Anticommutation bounds for the Γ model on a trivalent cage of 2 triangles, 2 quadrilaterals, 2 pentagons and 3 hexagons

With Pauli matrices X, Y, Z on 14 sites, H is the sum of
YᵢZⱼ + ZᵢYⱼ on i–j = 1–2, 3–4, 5–6, 7–14, 8–9, 10–11, 12–13
XᵢZⱼ + ZᵢXⱼ on i–j = 1–3, 2–11, 4–5, 6–12, 7–8, 9–10, 13–14
XᵢYⱼ + YᵢXⱼ on i–j = 1–5, 2–3, 4–9, 6–7, 8–14, 10–13, 11–12
Bound its lowest eigenvalue E₀.

Bounds, including those on the stars' eigenvalues, are rounded outwards (lower ones down, upper ones up). Percentages come from the printed bounds.

The 42 terms alone give E₀ ≥ −42×1 = −42. If strings P anticommute in pairs, (Σ cP)² = Σ c². Split H into such groups, and add up their minima:
  Y₁Z₂ + X₂Z₁₁ + Y₂X₃ ≥ −√3
  Z₁Y₂ + X₁Z₃ + Y₁X₅ ≥ −√3
  Y₃Z₄ + X₄Z₅ + Y₄X₉ ≥ −√3
  Z₃Y₄ + Z₁X₃ + X₂Y₃ ≥ −√3
  Y₅Z₆ + X₆Z₁₂ + Y₆X₇ ≥ −√3
  Z₅Y₆ + Z₄X₅ + X₁Y₅ ≥ −√3
  Y₇Z₁₄ + Z₁₃X₁₄ + X₈Y₁₄ ≥ −√3
  Z₇Y₁₄ + X₇Z₈ + X₆Y₇ ≥ −√3
  Y₈Z₉ + X₉Z₁₀ + X₄Y₉ ≥ −√3
  Z₈Y₉ + Z₇X₈ + Y₈X₁₄ ≥ −√3
  Y₁₀Z₁₁ + Z₂X₁₁ + Y₁₁X₁₂ ≥ −√3
  Z₁₀Y₁₁ + Z₉X₁₀ + Y₁₀X₁₃ ≥ −√3
  Y₁₂Z₁₃ + X₁₃Z₁₄ + X₁₀Y₁₃ ≥ −√3
  Z₁₂Y₁₃ + Z₆X₁₂ + X₁₁Y₁₂ ≥ −√3
So E₀ ≥ −14×√3 ≥ −24.249.

Or split H into stars, each with half of each of one site's bonds. Their lowest eigenvalues are at least −1.708 for {1…14}, so E₀ ≥ −23.912.

From above, take a stabilizer state with Y₃Z₄ = Z₃Y₄ = Y₁₂Z₁₃ = Z₁₂Y₁₃ = X₂Z₁₁ = Z₂X₁₁ = X₉Z₁₀ = Z₉X₁₀ = X₁Y₅ = Y₁X₅ = X₆Y₇ = Y₆X₇ = X₈Y₁₄ = Y₈X₁₄ = −1. The other 28 terms average 0, as each anticommutes with one of these (Y₁Z₂ with X₂Z₁₁, Z₁Y₂ with X₂Z₁₁, Y₅Z₆ with Y₁X₅, Z₅Y₆ with X₁Y₅, Y₇Z₁₄ with Y₆X₇, Z₇Y₁₄ with X₆Y₇, Y₈Z₉ with X₉Z₁₀, Z₈Y₉ with X₉Z₁₀, …). So E₀ ≤ −14×1 = −14.

A Lanczos vector on 16,384 states certifies E₀ ≤ −19.17240. Relative to that upper bound, the groups are 26% off, the stars 25% and the stabilizer state 27%. A moment bound minimizes ⟨H⟩ requiring only ⟨O†O⟩ ≥ 0, for O in the span of 1 and:
  the 42 single Paulis (819 moments after symmetry, 0.3 s): E₀ ≥ −37.721, 96.7% off
  the 42 terms, knowing only which anticommute (Lovász): E₀ ≥ −24.249, 26% off
  the terms, with their true products (771 moments, 0.3 s): E₀ ≥ −23.141, 21% off

Uncertified means of each type of term:
term | Lovász | last relaxation | a ground state
YZ | −0.577 | −0.597 | −0.532
ZY | −0.577 | −0.515 | −0.449
XZ | −0.577 | −0.568 | −0.419
ZX | −0.577 | −0.515 | −0.358
XY | −0.577 | −0.550 | −0.502
YX | −0.577 | −0.562 | −0.479